Two-sided bounds on the four lowest S levels of charges −1, −2, +4 with masses 6, 1, ∞

Particles 1, 2 and 3 have charges −1, −2, +4 and masses 6, 1, ∞, and move in continuous space. With ħ = 1,
H = p₁²/12 + p₂²/2 − 4/r₁ − 8/r₂ + 2/r₁₂,
where r₁ and r₂ are measured from particle 3.
The S sector has L = 0 and even parity. Its continuum starts at E∞ = −48, the 1s energy of the pair (1, 3). Enclose its lowest levels E₁ ≤ E₂ ≤ E₃ ≤ E₄, relative to the binding energies Bₖ = E∞ − Eₖ.

Bounds and the final ranges are rounded outwards (lower ends down, upper ends up). Gaps, shortfalls and percentages in the text come from the printed numbers, unless stated otherwise.

Dropping the repulsion. Removing the positive term 2/r₁₂ lowers every level and leaves the hydrogenic energies −48/n₁² − 32/n₂², of which those with both particles above 1s lie in the continuum. So E₁ ≥ −80.000 (1s1s), E₂ ≥ −56.000 (1s2s), E₃ ≥ −51.556 (1s3s), E₄ ≥ −50.000 (1s4s) and E₅ ≥ −49.280 (1s5s). Particle 1's orbital is named first. The radial functions begin 1s ∝ exp(−24r₁), 1s ∝ exp(−8r₂), 2s ∝ (1 − 4r₂) exp(−4r₂), 3s ∝ (1 − (16/3)r₂ + 4.74r₂²) exp(−(8/3)r₂) and 4s ∝ (1 − 6r₂ + 8r₂² − (8/3)r₂³) exp(−2r₂).

Bazley's projection. Part of the repulsion can be put back: summed over the lowest j of these states, Cauchy–Schwarz gives 1/r₁₂ ≥ Σ |m⟩(D⁻¹)ₘₙ⟨n| with Dₘₙ = ⟨m|r₁₂|n⟩. For 1s1s, 1s2s, 1s3s and 1s4s,
D ≈ [0.200, −0.0673, −0.0292, −0.0176; −0.0673, 0.753, −0.230, −0.0977; −0.0292, −0.230, 1.69, −0.474; −0.0176, −0.0977, −0.474, 3.00],
2D⁻¹ ≈ [10.4, 1.06, 0.368, 0.154; 1.06, 2.92, 0.464, 0.175; 0.368, 0.464, 1.32, 0.225; 0.154, 0.175, 0.225, 0.709],
whose diagonal keeps 73%, 77%, 77% and 73% of their mean repulsions 14.3, 3.79, 1.72 and 0.974. Adding such a matrix, unrounded, to the j energies and diagonalizing gives the bounds below, for some of the j tried. States left out keep their energies, and are named in brackets where they set a bound.
j | up to | E₁ ≥ | E₂ ≥ | E₃ ≥ | E₄ ≥ | E₅ ≥
1 | 1s1s | −70.010 | −56.000 (1s2s) | −51.556 (1s3s) | −50.000 (1s4s) | −49.280 (1s5s)
2 | 1s2s | −69.752 | −53.212 | −51.556 (1s3s) | −50.000 (1s4s) | −49.280 (1s5s)
4 | 1s4s | −69.660 | −53.106 | −50.220 | −49.280 (1s5s) | −49.216
5 | 1s5s | −69.647 | −53.095 | −50.210 | −49.225 | −48.889 (1s6s)
6 | 1s6s | −69.639 | −53.089 | −50.206 | −49.222 | −48.772
16 | 1s16s | −69.623 | −53.076 | −50.197 | −49.216 | −48.769

Temple and Lehmann. Take the bound on E₅ as ρ = −48.769. No level lies between E₄ and ρ, so (H − E₄)(H + 48.769) ≥ 0. Any ψ with ⟨H⟩ < −48.769 and variance σ² then gives E₄ ≥ ⟨H⟩ − σ²/(−48.769 − ⟨H⟩). Temple's bound uses the fourth Rayleigh–Ritz function, and Lehmann's the function that maximizes the right-hand side, among
ψ = P(Ω) exp(−24r₁ − 1.5r₂) + P(Ω − 2) exp(−24r₁ − 6r₂) + P(Ω − 1) exp(−28r₁ − 28r₂),
where each P(n) is any polynomial of degree n in r₁, r₂, r₁₂ (absent for n < 0). For φ = exp(−24r₁ − 1.5r₂), with θᵢ the angle at particle i,
Hφ/φ ≈ −49.125 − 6.5/r₂ + 2/r₁₂,
[H, r₁₂]φ/φ ≈ −7/(6r₁₂) + 4 cos θ₁ + 1.5 cos θ₂,
so a factor 1 + (12/7)r₁₂ cancels φ's pole at r₁₂ = 0. The table gives the Ritz upper bound, that function's variance, the two lower bounds, and the gap from Lehmann to Ritz.
Ω | terms | Ritz | σ² | Temple | Lehmann | gap/B₄ | seconds
1 | 5 | 8.4 | 8240 | – | – | – | 0.01
2 | 15 | −48.1 | 351 | – | – | – | 0.03
3 | 34 | −49.140 | 0.178 | −49.62 | −49.217 | 0.067 | 0.07
4 | 65 | −49.141 | 0.0205 | −49.197 | −49.153 | 0.011 | 0.2
5 | 111 | −49.1412 | 0.00190 | −49.1464 | −49.1424 | 0.0011 | 0.6
6 | 175 | −49.141263 | 1.78e-4 | −49.14175 | −49.14140 | 1.2e-4 | 2
7 | 260 | −49.1412635 | 2.85e-5 | −49.141341 | −49.141293 | 2.6e-5 | 4
Up to Ω = 2 the Ritz value exceeds −48.769, so no lower bound is given. Interval arithmetic certifies −49.141293 ≤ E₄ ≤ −49.1412635, and the upper bound gives the scale B₄ ≈ 1.141.

A certificate of 11 terms:
ψ = (1 − 4.16r₂ − 0.408r₁₂ + 4.25r₂² + 0.473r₂r₁₂ − 1.17r₂³ − 0.0594r₂r₁₂²) exp(−24r₁ − 1.5r₂) + (−2.04r₂ + 1.64r₁₂) exp(−24r₁ − 6r₂) + (0.657r₁₂ − 2.85r₁₂²) exp(−28r₁ − 28r₂)
has ⟨H⟩ ≈ −49.146 and σ² ≈ 0.0491. Subtracting 0.0491/0.377 gives E₄ ≥ −49.28, which is 0.12 B₄ short of the upper bound. Refitting without each term in turn, with unrounded coefficients, multiplies the shortfall by 4.6, 5.2, 1.5, 5.8, 1.4, 6.7, 1.2, 2.2, 3.0, 1.2, 1.1. With so few terms the bound is still weaker than Bazley's −49.216.

What mattered for E₄. With the space at Ω = 5 restricted in one way at a time, the unrounded bounds lie this far from the unrounded Ritz value at Ω = 7, in units of B₄:
restriction | terms | Ritz above | Lehmann below
full space | 111 | 2.2e-6 | 9.8e-4
without exp(−24r₁ − 6r₂) | 91 | 9.1e-5 | 0.017
without exp(−28r₁ − 28r₂) | 76 | 8.0e-6 | 0.0082
no r₁₂ in P | 46 | 0.0010 | 0.072
even powers of r₁₂ in P | 69 | 1.1e-4 | 0.068
P linear in r₁₂ | 77 | 1.1e-5 | 0.020
P quadratic in r₁₂ | 96 | 2.4e-6 | 0.0017
exact cusps for each exponential | 68 | 5.1e-5 | 0.012

Level 3. The lower bound on E₄, rounded down, now serves as ρ = −49.142, with
ψ = P(Ω) exp(−24r₁ − 1.5r₂) + P(Ω − 1) exp(−28r₁ − 28r₂). Its first term has Hφ/φ ≈ −49.125 − 6.5/r₂ + 2/r₁₂.
Ω | terms | Ritz | σ² | Temple | Lehmann | gap/B₃ | seconds
1 | 5 | −3.8 | 1100 | – | – | – | 0.01
2 | 14 | −49.82 | 9.51 | −64 | −50.28 | 0.23 | 0.02
3 | 30 | −49.99 | 7.07 | −58.4 | −50.12 | 0.064 | 0.06
4 | 55 | −50.032 | 1.94 | −52.3 | −50.053 | 0.010 | 0.2
5 | 91 | −50.0380 | 0.434 | −50.53 | −50.0413 | 0.0016 | 0.4
6 | 140 | −50.0386 | 0.114 | −50.17 | −50.0401 | 7.4e-4 | 1
7 | 204 | −50.03869 | 0.0296 | −50.072 | −50.03958 | 4.4e-4 | 3
8 | 285 | −50.03870 | 0.00734 | −50.0469 | −50.03908 | 1.9e-4 | 5
Up to Ω = 1 the Ritz value exceeds −49.142, so no lower bound is given. So −50.03908 ≤ E₃ ≤ −50.03870, and the upper bound gives the scale B₃ ≈ 2.039.

A certificate of 10 terms:
ψ = (1 − 7.45r₂ + 13.5r₂² − 5.9r₂³) exp(−24r₁ − 1.5r₂) + (−0.609 − 9.81r₂ − 2.79r₁ + 1.2r₁₂ − 158r₂² − 37r₁r₂) exp(−28r₁ − 28r₂)
has ⟨H⟩ ≈ −49.5033 and σ² ≈ 0.2212. Subtracting 0.2212/0.3613 gives E₃ ≥ −50.116, which is 0.038 B₃ short of the upper bound. Refitted without each term in turn, the shortfall grows by factors of 1.1, 1.2, 1.7, 3.1, 1.4, 1.2, 1.0, 1.0, 1.2, 1.0.

Where the slack in E₃ is. By quadrature, each range of the larger distance holds these shares of the Ritz function's probability and variance:
max(r₁, r₂) | probability at Ω = 5 | σ² at Ω = 2 | σ² at Ω = 5
below 0.02 | < 0.1% | 17.3% | 43.2%
0.02 to 0.2 | 1.2% | 79.9% | 50.4%
0.2 to 2 | 35.1% | 2.4% | 4.9%
2 to 6 | 63.7% | 0.4% | 1.1%
above 6 | < 0.1% | < 0.1% | 0.4%

Level 2. The lower bound on E₃, rounded down, now serves as ρ = −50.04, with
ψ = P(Ω) exp(−24r₁ − 5.1r₂) + P(Ω − 1) exp(−28r₁ − 28r₂). Its first term has Hφ/φ ≈ −61.005 − 2.9/r₂ + 2/r₁₂.
Ω | terms | Ritz | σ² | Temple | Lehmann | gap/B₂ | seconds
1 | 5 | −49.3 | 612 | – | – | – | 0.01
2 | 14 | −52.25 | 92.5 | −95 | −54.3 | 0.44 | 0.03
3 | 30 | −52.58 | 17.5 | −59.5 | −52.71 | 0.028 | 0.07
4 | 55 | −52.626 | 2.62 | −53.7 | −52.640 | 0.0030 | 0.2
5 | 91 | −52.6314 | 0.287 | −52.75 | −52.6326 | 2.6e-4 | 0.5
6 | 140 | −52.63189 | 0.0293 | −52.644 | −52.63204 | 3.2e-5 | 1
7 | 204 | −52.631932 | 0.00240 | −52.63286 | −52.631960 | 6.0e-6 | 2
8 | 285 | −52.6319354 | 2.31e-4 | −52.632025 | −52.6319452 | 2.1e-6 | 5
Up to Ω = 1 the Ritz value exceeds −50.04, so no lower bound is given. At Ω = 2, by the unrounded values, Lehmann gives up about 0.16 in ⟨H⟩ to cut σ² from 92.5 to 4.37. So −52.6319452 ≤ E₂ ≤ −52.6319354, and the upper bound gives the scale B₂ ≈ 4.632.

A certificate of 9 terms:
ψ = (1 − 3.7r₂ + 1.3r₁₂ + 4.3r₂² − 2.5r₁₂² − 14r₂³ + 1.3r₁₂³) exp(−24r₁ − 5.1r₂) + (−0.11 − 1.6r₂) exp(−28r₁ − 28r₂)
has ⟨H⟩ ≈ −52.529 and σ² ≈ 0.835. Subtracting 0.835/2.489 gives E₂ ≥ −52.87, which is 0.051 B₂ short of the upper bound. Refitted without each term in turn, the shortfall grows by factors of 24, 7.9, 9.0, 1.7, 2.5, 10, 1.4, 1.4, 1.3.

Uncertified moments of three trial functions for E₂, where a cusp is the mean logarithmic slope of ψ at contact:
function | Ritz, Ω = 2 | Lehmann, Ω = 2 | Ritz, Ω = 8
⟨r₁⟩ | 0.06290 | 0.06275 | 0.06272
⟨r₂⟩ | 0.7886 | 0.7378 | 0.9717
⟨r₁₂⟩ | 0.7925 | 0.7424 | 0.9747
⟨1/r₁₂⟩ | 1.802 | 2.038 | 1.472
cusp in r₁ (Kato's value: −24) | −23.87 | −23.96 | −24.00
cusp in r₂ (Kato's value: −8) | 0.04591 | −7.899 | −7.982
cusp in r₁₂ (Kato's value: 12/7) | 1.73 | 1.54 | 1.71

Level 1. The lower bound on E₂, rounded down, now serves as ρ = −52.7, with
ψ = P(Ω) exp(−24r₁ − 11r₂) + P(Ω − 1) exp(−28r₁ − 8r₂) + P(Ω − 1) exp(−41r₁ − 41r₂). Its first term has Hφ/φ ≈ −108.5 + 3/r₂ + 2/r₁₂.
Ω | terms | Ritz | σ² | Temple | Lehmann | gap/B₁ | seconds
0 | 1 | −57.16 | 1810 | −463 | −463 | 21 | 0.01
1 | 6 | −66.61 | 269 | −86 | −69.5 | 0.15 | 0.01
2 | 18 | −67.090 | 17.7 | −68.4 | −67.183 | 0.0049 | 0.02
3 | 40 | −67.1106 | 0.526 | −67.148 | −67.1158 | 2.7e-4 | 0.08
4 | 75 | −67.11122 | 0.0397 | −67.1140 | −67.11183 | 3.2e-5 | 0.3
5 | 126 | −67.111240 | 0.00359 | −67.11149 | −67.111335 | 5.0e-6 | 0.8
6 | 196 | −67.111241 | 7.86e-4 | −67.111296 | −67.111259 | 9.4e-7 | 2
7 | 288 | −67.1112412 | 1.215e-4 | −67.1112497 | −67.1112451 | 2.0e-7 | 5
At Ω = 1, by the unrounded values, Lehmann gives up about 0.58 in ⟨H⟩ to cut σ² from 269 to 45.1. So −67.1112451 ≤ E₁ ≤ −67.1112412, and the upper bound gives the scale B₁ ≈ 19.11.

A certificate of 8 terms:
ψ = (1 + 3.1r₂ + 3.2r₁₂²) exp(−24r₁ − 11r₂) + (−2 − 7.8r₁ − 1.7r₁₂ − 26r₁² − 7.6r₁r₁₂) exp(−28r₁ − 8r₂)
has ⟨H⟩ ≈ −67.063 and σ² ≈ 2.85. Subtracting 2.85/14.363 gives E₁ ≥ −67.27, which is 0.0083 B₁ short of the upper bound. Refitted without each term in turn, the shortfall grows by factors of 2.7, 2.6, 1.9, 8.9, 7.6, 17, 3.8, 4.3.

Lehmann's bound on E₁ at Ω = 5, with other proved values of ρ, each rounded down, and its shortfall from the upper bound −67.1112412:
level that ρ bounds, and how | ρ | E₁ ≥ | shortfall/B₁
E₂, no repulsion | −56 | −67.111364 | 6.4e-6
E₂, Bazley, j = 16 | −53.1 | −67.111338 | 5.1e-6
E₂, as above | −52.7 | −67.111335 | 4.9e-6
Lehmann's method can also skip a level. Bazley gives E₃ ≥ −50.2, and if (H − E)(H + 50.2) is negative on a two-dimensional space, then two levels lie in between, so E₁ > E. At Ω = 5 that gives E₁ ≥ −67.111321, and cuts the shortfall from 4.9e-6 to 4.2e-6 B₁.

Bazley's slack. At j = 16, with an eigenvector of about 0.998 1s1s − 0.066 1s2s − 0.020 1s3s − 0.0094 1s4s + …, the bound E₁ ≥ −69.623 falls short of the best upper bound by 0.13 B₁. By the unrounded bounds, adding the single state 2s2s recovers 0.013% of the shortfall, 2p2p 0.40%, 2s3s 0.0015%, 2p3p 0.047%, 3s2s 0.0018% and 3p2p 0.059%. These gains needn't add, and these states together recover 0.65%.

What follows. Far out, particle 2 feels −6/r, so B = 18/ν² defines an effective quantum number ν. The last 3 columns show how far each lower bound falls short of the best upper one, divided by that level's scale.
k | Bₖ | ν | no repulsion | Bazley | Lehmann
1 | 19.1112412 to 19.1112451 | 0.970 to 0.971 | 0.67 | 0.13 | 2.0e-7
2 | 4.6319354 to 4.6319452 | 1.971 to 1.972 | 0.73 | 0.096 | 2.1e-6
3 | 2.03870 to 2.03908 | 2.971 to 2.972 | 0.74 | 0.078 | 1.9e-4
4 | 1.1412635 to 1.1412930 | 3.971 to 3.972 | 0.75 | 0.066 | 2.6e-5